Weighted clusters for the mixed-field Ising antiferromagnet on the pendant-spin pyrochlore lattice, J = (1, 1), g = 2, h = 1

Spins 1/2 with Pauli matrices X, Y, Z sit on the infinite pyrochlore lattice with one extra site hanging from every site. Its 3D cell has eight sites (A1 to A4, B1 to B4), and A2(0,−1,0) is A2 shifted by (0,−1,0) cells. Each cell's 16 bonds form two symmetry classes:
class 1, J₁ = 1: A1–A2, A1–A2(0,−1,0), A1–A3, A1–A3(−1,0,0), A1–A4, A1–A4(0,0,1), A2–A3, A2–A3(−1,1,0), A2–A4, A2–A4(0,1,1), A3–A4, A3–A4(1,0,1) (making a connected net)
class 2, J₂ = 1: A1–B3, A2–B2, A3–B4, A4–B1 (to the pendant sites, making dimers)
H = Σ J ZᵢZⱼ − h Σ Xᵢ − g Σ Zᵢ counts each bond once, with g = 2 and h = 1. Bound the ground-state energy per site, e.

Bounds are rounded outwards (lower ones down, upper ones up). Unless stated otherwise, gaps and percentages come from the printed numbers.

Let z₁, z₂ be the means of ⟨ZZ⟩ over each class, x(A), x(B) those of ⟨X⟩ over each letter's sites and m(A), m(B) those of ⟨Z⟩ over each letter's sites. Then e = 1.5 z₁ + 0.5 z₂ − 0.5 x(A) − 0.5 x(B) − m(A) − m(B). A site's X term anticommutes with its half of its bonds plus its Z term, of norm 5.5 at an A site and 2.5 at a B site. Their squares add, so e ≥ −(1/2)√(1² + 5.5²) − (1/2)√(1² + 2.5²) ≥ −4.1414.

Any state bounds e from above. These repeat a unit along the given cell vectors, perhaps with commuting or disjoint gates on top, so that interval arithmetic can evaluate them on the infinite lattice.
optimized unit | repeated by | e ≤
eight unentangled spins | (1,0,0) (0,1,0) (0,0,1) | −1.7856
eight spins with 16 commuting gates exp(−iθSᶻSᶻ), one a bond, in local axes | (1,0,0) (0,1,0) (0,0,1) | −1.8369
one 16-site cluster | (1,0,0) (0,1,2) (0,1,0) | −1.8059
one 16-site cluster joined by two 4-site gates | (1,0,0) (1,−1,1) (0,1,1) | −1.8520

For Anderson's cluster bound, spread one cell's total couplings, 12 for z₁, 4 for z₂, −4 for x(A), −4 for x(B), −8 for m(A) and −8 for m(B), over the matching terms in a cluster, to make an operator W. Averaged over its symmetry copies, ⟨W⟩ = 8e in the ground state, so e ≥ λ/8 for its lowest eigenvalue λ. The weights can be tuned, and other terms added with weights that cancel over equivalent places, since neither changes that average. These are six of 36 clusters tried with tuned weights, each the best trade-off of bound and simplicity in its size range, except IV, picked as a weaker contrast:
I, a class-1 tetrahedron with one of its 16 neighbours: A1, A2, A3, A4, B2
II, A1 with six of its seven neighbours: A1, A2(0,−1,0), A3(−1,0,0), A4(0,0,1), A3, A4, B3
III, A1 with its seven neighbours: A1, B3, A2, A3, A4, A2(0,−1,0), A3(−1,0,0), A4(0,0,1)
IV, a class-1 tetrahedron with four of its 16 neighbours: A1, A2, A3, A4, B1, B2, B3, B4
V, a class-1 triangle with four of its 13 neighbours and four further sites: A1, A2, A4, A3, B4, A3(−1,0,0), A3(−1,1,0), A3(−1,0,−1), A1(1,0,0), A2(1,−1,0), A4(1,0,1)
VI, a class-1 bond with its ten neighbours: A1, A2, A3, A4, B2, B3, A1(0,1,0), A2(0,−1,0), A3(−1,0,0), A4(0,0,1), A3(−1,1,0), A4(0,1,1)

The table has certified lower bounds on e, with the number of free weights in brackets. The gap is from a row's best bound to the best trial state's energy, relative to that energy's magnitude, 1.8520.
cluster | sites | bonds by class | equal weights | tuned weights | added pair terms | added three-site terms | gap | seconds
I | 5 | 6+1 | −2.3382 | −1.9280 (3) | −1.9261 (7) | −1.9259 (17) | 4.0% | 0.1
II | 7 | 9+1 | −2.6193 | −1.9169 (11) | −1.8884 (47) | −1.8861 (223) | 1.8% | 4
III | 8 | 12+1 | −2.5405 | −1.8988 (3) | −1.8827 (7) | −1.8824 (17) | 1.6% | 0.6
IV | 8 | 6+4 | −1.9255 | none free | none free | none free | 4.0% | <0.1
V | 11 | 15+1 | −2.5389 | −1.8973 (10) | −1.8827 (43) | −1.8817 (203) | 1.6% | 59
VI | 12 | 18+2 | −2.5297 | −1.8888 (12) | −1.8765 (66) | not run | 1.3% | 21
On VI, tuned weights close 95% of the gap from −2.5297 and added pair terms 1.8%. The 7 sites of II beat the 8 of IV by 0.0394.

Number the sites of VI from 1 to 12. Each row's terms share its weight evenly.
for | terms | equal weight | mean in a ground state of that W | tuned weight
z₁ | 1–2 | 2/3 | 0.979 | 1.52
z₁ | 1–3, 1–4, 2–3, 2–4 | 8/3 | −0.955 | 4.59
z₁ | 1–8, 2–7 | 4/3 | −0.660 | 1.16
z₁ | 1–9, 1–10, 2–11, 2–12 | 8/3 | −0.660 | 2.32
z₁ | 3–4 | 2/3 | 0.929 | 0.85
z₁ | 7–11, 7–12, 8–9, 8–10 | 8/3 | 0.359 | 1.04
z₁ | 9–10, 11–12 | 4/3 | 0.359 | 0.52
z₂ | 1–6, 2–5 | 4 | −0.939 | 4
x(A) | 1, 2 | −0.8 | 0.141 | −3.35
x(A) | 3, 4 | −0.8 | 0.264 | −0.49
x(A) | 7, 8 | −0.8 | 0.696 | −0.05
x(A) | 9, 10, 11, 12 | −1.6 | 0.696 | −0.11
x(B) | 5, 6 | −4 | 0.318 | −4
m(A) | 1, 2 | −1.6 | −0.989 | −5.75
m(A) | 3, 4 | −1.6 | 0.965 | −1.13
m(A) | 7, 8 | −1.6 | 0.665 | −0.37
m(A) | 9, 10, 11, 12 | −3.2 | 0.665 | −0.75
m(B) | 5, 6 | −8 | 0.948 | −8
Equal weights let z₁ be −0.955 on 1–3 but 0.979 on the equivalent 1–2. Tuning gives these two terms the weights 1.1 and 1.5, and both means become −0.196 in a mixture of the tuned W's lowest states. With these rounded weights, interval Cholesky factorization proves W ≥ −15.1104, so e ≥ −1.8888.

That optimum still tells apart operators that the lattice makes equivalent. Added terms equalize the sets (a), (b) and (c) in turn, each the best of up to four tried, using nine of the 54 further free weights.
set | added terms | mean just before its turn | weight
(a) | Y₁Y₂ | 0.218 | −0.39
(a) | Y₁Y₃, Y₁Y₄, Y₂Y₃, Y₂Y₄ | 0.241 | 0.21
(a) | Y₁Y₈, Y₂Y₇ | 0.207 | −0.09
(a) | Y₁Y₉, Y₁Y₁₀, Y₂Y₁₁, Y₂Y₁₂ | 0.207 | −0.17
(a) | Y₃Y₄ | 0.439 | 0.11
(a) | Y₇Y₁₁, Y₇Y₁₂, Y₈Y₉, Y₈Y₁₀ | 0.439 | 0.22
(a) | Y₉Y₁₀, Y₁₁Y₁₂ | 0.439 | 0.11
(b) | Y₁Y₁₁, Y₁Y₁₂, Y₂Y₉, Y₂Y₁₀ | −0.026 | 0.32
(b) | Y₃Y₇, Y₄Y₇, Y₃Y₈, Y₄Y₈ | −0.095 | −0.16
(b) | Y₃Y₁₀, Y₃Y₁₂, Y₄Y₉, Y₄Y₁₁ | −0.097 | −0.16
(c) | Y₁Y₇, Y₂Y₈ | −0.036 | 0.16
(c) | Y₄Y₁₀, Y₄Y₁₂, Y₃Y₉, Y₃Y₁₁ | −0.204 | −0.16
The 18 earlier weights are now 1.1, 3.94, 1.3, 2.61, 0.78, 1.51, 0.76, 4, −3.05, −0.42, −0.18, −0.35, −4, −5.57, −0.96, −0.49, −0.98, −8. With this rounding, W ≥ −15.0276, so e ≥ −1.8785, a gain of 0.0103. With unrounded weights, the three steps bring 77.5%, 4.3% and 18.2% of the gain. The table's −1.8765 comes from a separate certificate, with all 66 free weights tuned to seven decimals.

The best lower bound is the table's entry for VI with added pair terms, whose certificate isn't printed. So −1.8765 ≤ e ≤ −1.8520, which is 0.0664 to 0.0909 below the unentangled state's −1.7856.
uncertified mean | optimum of cluster VI | best trial state | difference × coefficient in e
z₁ | −0.1880 | −0.1533 | 0.0521
z₂ | 0.0140 | 0.0370 | 0.0115
x(A) | 0.7630 | 0.8103 | −0.0237
x(B) | 0.5242 | 0.5201 | 0.0021
m(A) | 0.1255 | 0.1357 | −0.0102
m(B) | 0.8324 | 0.8396 | −0.0072
The last column adds up to 0.0246, which differs from cluster VI's gap of 0.0245 owing to rounding.

Retuning cluster V, without added terms, at other values of g gives these bounds, beside some of its uncertified means:
g | e ≥ | m(A) | m(B)
0.5 | −1.4147 | 0.02 | 0.24
1 | −1.5131 | 0.04 | 0.50
1.5 | −1.6794 | 0.07 | 0.71
2.5 | −2.1507 | 0.18 | 0.89
3 | −2.4312 | 0.24 | 0.93
4 | −3.0580 | 0.37 | 0.96
Used as a trial state at another g, the original ground state has energy e + (−0.5 m(A) − 0.5 m(B))(g − 2), which can't be below that row's bound. Since e ≤ −1.8520, g = 3 gives 0.5 m(A) + 0.5 m(B) ≤ (−2.4312 + 1.8520)/(−1) ≤ 0.580 and g = 1.5 gives 0.5 m(A) + 0.5 m(B) ≥ (−1.6794 + 1.8520)/0.5 ≥ 0.345.